Certifying the spin gap of 1,5-naphthyridine in the extended Hubbard model

The molecule is C₈H₆N₂, with the SMILES c1cnc2cccnc2c1. Its 10 heavy atoms, numbered in that order, have one π orbital each, and the 11 bonds are 1–2–…–10, 1–10 and 4–9. The Hamiltonian is H = −t Σ hᵢⱼ + Σ εᵢnᵢ + U Σ nᵢ↑nᵢ↓ + V Σ (nᵢ − 1)(nⱼ − 1), where hᵢⱼ = Σσ (c†ᵢσ cⱼσ + h.c.) hops along a bond. Here t = 1, U = 6 and V = 1 on the bonds, so energies are in units of t. The site energy εᵢ is −0.5 on nitrogens 3 and 8, and 0 elsewhere.

For 10 π electrons in this finite lattice model, E(S) is the lowest energy with total spin S. Which spin lies lowest, and by how much?

Bounds are rounded outwards (lower ones down, upper ones up). Gaps and ratios come from the rounded numbers.

The Hückel levels are −2.410, −1.746, −1.430, −1, −0.807, 0.450, 1, 1.141, 1.577 and 2.226, so 10 free electrons close a shell below a gap of 1.257. Atom by atom, the frontier orbitals are (0.28, −0.21, −0.44, 0.07, 0.43, 0.28, −0.21, −0.44, 0.07, 0.43) at −0.807 and (0.25, 0.31, −0.39, 0.06, 0.43, −0.25, −0.31, 0.39, −0.06, −0.43) at 0.450. The table has the first four of the six possible spins.

S | multiplets | free electrons | E(S) ≤ (Lanczos vector)
0 | 19,404 | −14.79 | −6.306
1 | 29,700 | −13.53 | −5.876
2 | 12,375 | −11.53 | −5.078
3 | 1,925 | −8.96 | −3.950

The trial states suggest Δ = E(1) − E(0) ≈ 0.430, but a positive lower bound on Δ needs a lower bound on E(1) above −6.306. We minimize ⟨H⟩ over moments for which ⟨A†B⟩ is a positive semidefinite matrix, and verify the dual solution in interval arithmetic. The sector enters as ⟨A†Z⟩ = 0 for Z = Σnᵢ − 10 and the total Sᶻ − S and S⁺, which annihilate a multiplet's top state. Moments are averaged over the symmetry (1↔6, 2↔7, 3↔8, 4↔9, 5↔10). Rung 0 draws A and B from 1, cᵢσ, nᵢ, nᵢ↑nᵢ↓, cᵢ↑cᵢ↓ and the spins Sᵢ, and each later rung adds a family, all together with adjoints, spin-rotated images and i ↔ j.

rung | added | moments | seconds | E(0) ≥ | E(1) ≥ | Δ ≥ | Δ ≤
0 | – | 180 and 325 | 0.3 | −14.684 | −13.448 | −7.142 | 8.808
1 | nᵢ↓cᵢ↑ on the 10 atoms | 250 and 465 | 0.4 | −8.538 | −8.010 | −1.704 | 2.662
2 | c†ᵢσ cⱼσ′ and cᵢσ cⱼσ′ on the 11 bonds | 585 and 1355 | 5.2 | −7.491 | −6.887 | −0.581 | 1.615
3 | Sᶻᵢcⱼ↑ + S⁻ᵢcⱼ↓ on the 11 bonds | 848 and 1881 | 7.9 | −6.943 | −6.532 | −0.226 | 1.067
4 | nᵢcⱼ↑ on the 11 bonds | 1282 and 2763 | 23 | −6.802 | −6.373 | −0.067 | 0.926
5 | c†ⱼ↓cᵢ↑cᵢ↓ on the 11 bonds | 1880 and 3959 | 52 | −6.711 | −6.317 | −0.011 | 0.835

No rung proves Δ > 0: the last leaves 0.441 between the bounds on E(1), which is 1.0 times the expected gap. The differences of each rung's two lower bounds, 0.528, 0.604, 0.411, 0.429 and 0.394 from rung 1 on, are only estimates. At rung 3, a rotation-invariant mixture with only ⟨S²⟩ ≥ 2 has 848 moments and gives E(1) ≥ −6.955, a loss of 0.423. Keeping Sᶻ = 1 but dropping the condition on S⁺ gives −6.537, a loss of 0.005.

Some uncertified moments at rung 5, beside the symmetry-averaged trial states', are:

moment | S = 0, optimum | S = 0, trial | S = 1, optimum | S = 1, trial
⟨Sᶻ₁⟩ | 0.000 | 0.000 | 0.087 | 0.074
⟨Sᶻ₂⟩ | 0.000 | 0.000 | 0.086 | 0.075
⟨Sᶻ₃⟩ | 0.000 | 0.000 | 0.141 | 0.165
⟨Sᶻ₄⟩ | 0.000 | 0.000 | 0.045 | 0.019
⟨Sᶻ₅⟩ | 0.000 | 0.000 | 0.142 | 0.167
⟨h₁₂⟩ | 0.873 | 0.820 | 0.889 | 0.905
⟨h₁,₁₀⟩ | 0.976 | 0.996 | 0.815 | 0.748
⟨h₂₃⟩ | 0.979 | 0.999 | 0.818 | 0.752
⟨h₃₄⟩ | 0.843 | 0.771 | 0.813 | 0.782
⟨h₄₅⟩ | 0.840 | 0.768 | 0.809 | 0.776
⟨h₄₉⟩ | 0.767 | 0.819 | 0.709 | 0.672
electrons per orbital at −1.000 | 1.591 | 1.585 | 1.507 | 1.512
electrons per orbital at −0.807 | 1.466 | 1.489 | 1.272 | 1.229
electrons per orbital at 0.450 | 0.535 | 0.511 | 0.738 | 0.777
electrons per orbital at 1.000 | 0.404 | 0.414 | 0.482 | 0.487

For other values of V the first rungs give these lower bounds on Δ.

V | E(0) ≤ | E(1) ≤ | difference | rung 1 | rung 2 | rung 3
0 | −5.627 | −5.269 | 0.358 | −0.660 | −0.529 | −0.090
0.75 | −6.118 | −5.710 | 0.408 | −1.389 | −0.565 | −0.184
1.5 | −6.732 | −6.248 | 0.484 | −2.469 | −0.606 | −0.319
3 | −9.457 | −8.026 | 1.431 | −5.820 | −0.585 | −0.578
6 | −38.518 | −27.116 | 11.402 | −0.250 | 6.595 | 6.595